What does it cost to align the spins of U²⁵⁺?

The uranium ion U²⁵⁺ has 67 electrons and a fixed nucleus, with H = Σᵢ(−½∇ᵢ² − 92/rᵢ) + W (continuum, nonrelativistic, atomic units), where W sums 1/rᵢⱼ over 2211 pairs. Bound the lowest energy E(S) at total spin S = 1/2, 11/2, 21/2, 31/2, 41/2, 51/2, 57/2, 65/2 and 67/2, and compare it with the ground state's, E₀.

Bounds, including those on the percentage cost of full polarization, are rounded outwards (lower ones down, upper ones up). Gaps and percentages come from the printed numbers.

The Hartree–Fock determinant [Kr] 4d¹⁰ 4f¹⁴ 5s² 5p⁵ ²P° gives E₀ ≤ −25422. A multiplet of spin S or more has a component with 67/2 + S electrons up and 67/2 − S down, which fill levels separately. Without W, shell n holds n² of each at −4232/n²:

S | up, by shell | down, by shell | Σ 1/(2n²) | E(S) ≥
1/2 | 1 + 4 + 9 + 16 + 4 | 1 + 4 + 9 + 16 + 3 | 207/50 | −35041
11/2 | 1 + 4 + 9 + 16 + 9 | 1 + 4 + 9 + 14 | 1647/400 | −34851
21/2 | 1 + 4 + 9 + 16 + 14 | 1 + 4 + 9 + 9 | 3249/800 | −34375
31/2 | 1 + 4 + 9 + 16 + 19 | 1 + 4 + 9 + 4 | 801/200 | −33899
41/2 | 1 + 4 + 9 + 16 + 24 | 1 + 4 + 8 | 883/225 | −33217
51/2 | 1 + 4 + 9 + 16 + 25 + 4 | 1 + 4 + 3 | 67/18 | −31505
57/2 | 1 + 4 + 9 + 16 + 25 + 7 | 1 + 4 | 259/72 | −30447
65/2 | 1 + 4 + 9 + 16 + 25 + 11 | 1 | 227/72 | −26686
67/2 | 1 + 4 + 9 + 16 + 25 + 12 | 0 | 8/3 | −22571

This already excludes S = 67/2 for the ground state. Smearing the 67 electrons to Gaussians of width s lowers their repulsion, and their difference from a screening charge (charges q shaped like exp(−r²/a²)) has a positive Coulomb energy. Dropping that square gives Onsager's inequality W ≥ Σᵢu(rᵢ) − D, with u(r) = maxₛ[Σq erf(r/√(a² + s²))/r − 1/(√(2π)s)] and D = ΣΣqq′/√(π(a² + a′²)). That leaves independent electrons, whose lowest levels we add up. In −½∇² − 92/r + u with no condition on the spin, (q, a) = (3.2, 0.021), (12.4, 0.074), (27.6, 0.21), (23.5, 0.44) gives D ≤ 8190.71 and, per electron, the lower bounds 1s² −3745.91, 2s² −674.76, 2p⁶ −655.52, 3s² −189.50, 3p⁶ −179.71, 3d¹⁰ −160.94, 4s² −65.72, 4p⁶ −61.08, 4d¹⁰ −52.30, 4f¹⁴ −40.12, 5s² −30.31, 5p⁵ −28.31, so E₀ ≥ −17625.89 − 8190.71 ≥ −25817.

Refitting the screening for each S, and taking a determinant of that spin, brackets each excitation energy:

S | determinant | E(S) ≤ | E(S) ≥ | E(S) − E₀
1/2 | [Kr] 4d¹⁰ 4f¹⁴ 5s² 5p⁵ | −25422 | −25817 | 0 to 395
11/2 | [Kr] 4d¹⁰ 4f¹² 5s 5p³ 5d⁵ | −25383 | −25772 | 0 to 434
21/2 | [Kr] 4d¹⁰ 4f⁷ 5s 5p³ 5d⁵ 5f⁵ | −25280 | −25657 | 0 to 537
31/2 | [Kr] 4d⁵ 4f⁷ 5s 5p³ 5d⁵ 5f⁷ 5g² 6s | −25092 | −25455 | 0 to 725
41/2 | [Ar] 3d⁹ 4s 4p³ 4d⁵ 4f⁷ 5s 5p³ 5d⁵ 5f⁷ 5g⁷ 6s | −24732 | −25075 | 347 to 1085
51/2 | [Ne] 3s² 3p⁵ 3d⁵ 4s 4p³ 4d⁵ 4f⁷ 5s 5p³ 5d⁵ 5f⁷ 5g⁹ 6s 6p³ | −23888 | −24196 | 1226 to 1929
57/2 | [Ne] 3s 3p³ 3d⁵ 4s 4p³ 4d⁵ 4f⁷ 5s 5p³ 5d⁵ 5f⁷ 5g⁹ 6s 6p³ 6d³ | −23296 | −23579 | 1843 to 2521
65/2 | 1s² 2s 2p³ 3s 3p³ 3d⁵ 4s 4p³ 4d⁵ 4f⁷ 5s 5p³ 5d⁵ 5f⁷ 5g⁹ 6s 6p³ 6d⁵ 6f² | −20455 | −20676 | 4746 to 5362
67/2 | 1s 2s 2p³ 3s 3p³ 3d⁵ 4s 4p³ 4d⁵ 4f⁷ 5s 5p³ 5d⁵ 5f⁷ 5g⁹ 6s 6p³ 6d⁵ 6f³ | −16610 | −16795 | 8627 to 9207

Here are the certificates for four of these rows. For S = 31/2, (q, a) = (2.9, 0.02), (10.6, 0.067), (24.5, 0.18), (28.7, 0.53) and D ≤ 7488.79 (the unrounded sum of self-energies near 168, 669, 1330, 620 and cross terms near 496, 443, 177, 1526, 643, 1417). For S = 41/2, (q, a) = (2.4, 0.018), (8.8, 0.059), (22.6, 0.16), (32.8, 0.52) and D ≤ 7163.10 (the unrounded sum of self-energies near 128, 524, 1274, 825 and cross terms near 386, 380, 171, 1316, 622, 1537). For S = 57/2, (q, a) = (2.6, 0.019), (9.6, 0.063), (19, 0.2), (35.2, 0.56) and D ≤ 6145.36 (the unrounded sum of self-energies near 142, 584, 720, 883 and cross terms near 428, 277, 184, 982, 677, 1269). For S = 67/2, (q, a) = (3, 0.032), (11.2, 0.11), (25.6, 0.3), (27.1, 0.69) and D ≤ 5157.38 (the unrounded sum of self-energies near 112, 455, 872, 425 and cross terms near 331, 287, 133, 1013, 490, 1040). Lower bounds on the filled levels:

subshell | S = 31/2 | S = 41/2 | S = 57/2 | S = 67/2
1s | 1↑ 1↓ −3760.22 | 1↑ 1↓ −3771.09 | 1↑ 1↓ −3812.78 | 1↑ −3916.01
2s | 1↑ 1↓ −689.57 | 1↑ 1↓ −699.27 | 1↑ 1↓ −735.28 | 1↑ −787.37
2p | 3↑ 3↓ −670.29 | 3↑ 3↓ −680.41 | 3↑ 3↓ −717.70 | 3↑ −777.53
3s | 1↑ 1↓ −203.32 | 1↑ 1↓ −210.10 | 1↑ −233.26 | 1↑ −254.72
3p | 3↑ 3↓ −193.66 | 3↑ 3↓ −200.70 | 3↑ −225.03 | 3↑ −248.76
3d | 5↑ 5↓ −175.27 | 5↑ 4↓ −182.90 | 5↑ −210.14 | 5↑ −237.08
4s | 1↑ 1↓ −75.09 | 1↑ −78.65 | 1↑ −89.22 | 1↑ −97.94
4p | 3↑ 3↓ −70.54 | 3↑ −74.18 | 3↑ −85.10 | 3↑ −94.50
4d | 5↑ −62.01 | 5↑ −65.86 | 5↑ −77.64 | 5↑ −87.79
4f | 7↑ −50.57 | 7↑ −54.79 | 7↑ −68.08 | 7↑ −78.11
5s | 1↑ −33.87 | 1↑ −35.11 | 1↑ −39.38 | 1↑ −43.02
5p | 3↑ −31.78 | 3↑ −33.01 | 3↑ −37.32 | 3↑ −41.13
5d | 5↑ −27.96 | 5↑ −29.18 | 5↑ −33.57 | 5↑ −37.47
5f | 7↑ −23.09 | 7↑ −24.27 | 7↑ −28.71 | 7↑ −32.26
5g | 2↑ −18.18 | 7↑ −19.18 | 9↑ −22.91 | 9↑ −25.74
6s | 1↑ −19.00 | 1↑ −19.49 | 1↑ −21.14 | 1↑ −22.43
6p | empty | empty | 3↑ −20.13 | 3↑ −21.46
6d | empty | empty | 3↑ −18.31 | 5↑ −19.60
6f | empty | empty | empty | 3↑ −17.04

So E(31/2) ≥ −17966.08 − 7488.79 ≥ −25455, E(41/2) ≥ −17911.38 − 7163.10 ≥ −25075, E(57/2) ≥ −17433.46 − 6145.36 ≥ −23579 and E(67/2) ≥ −11636.70 − 5157.38 ≥ −16795. As −25075 > −25422, every ground state of U²⁵⁺ has S ≤ 39/2. S = 31/2 is not excluded: its determinant is 330 above the best one, but its gap is 363. Between neighbouring rows the bounds prove E(31/2) < E(41/2), E(41/2) < E(51/2), E(51/2) < E(57/2), E(57/2) < E(65/2) and E(65/2) < E(67/2).

Each gap, split by evaluating the steps in the determinant, against its exchange energy X (uncertified):

S | gap | smearing loss | dropped square | the rest | X | gap/X
1/2 | 395 | 172 | 220 | 3 | 408 | 0.97
11/2 | 389 | 169 | 217 | 3 | 406 | 0.96
21/2 | 377 | 164 | 210 | 3 | 401 | 0.94
31/2 | 363 | 156 | 204 | 3 | 396 | 0.92
41/2 | 343 | 146 | 194 | 3 | 393 | 0.87
51/2 | 308 | 130 | 176 | 2 | 377 | 0.82
57/2 | 283 | 118 | 164 | 1 | 373 | 0.76
65/2 | 221 | 89 | 129 | 3 | 345 | 0.64
67/2 | 185 | 68 | 115 | 2 | 322 | 0.57

From S = 1/2 to 67/2 the antiparallel pairs, which no Fermi hole keeps apart, go from 1122 to 0, and the smearing loss from 42% to 21% of X. Full polarization costs between 33.9% and 35.7% of the total binding energy.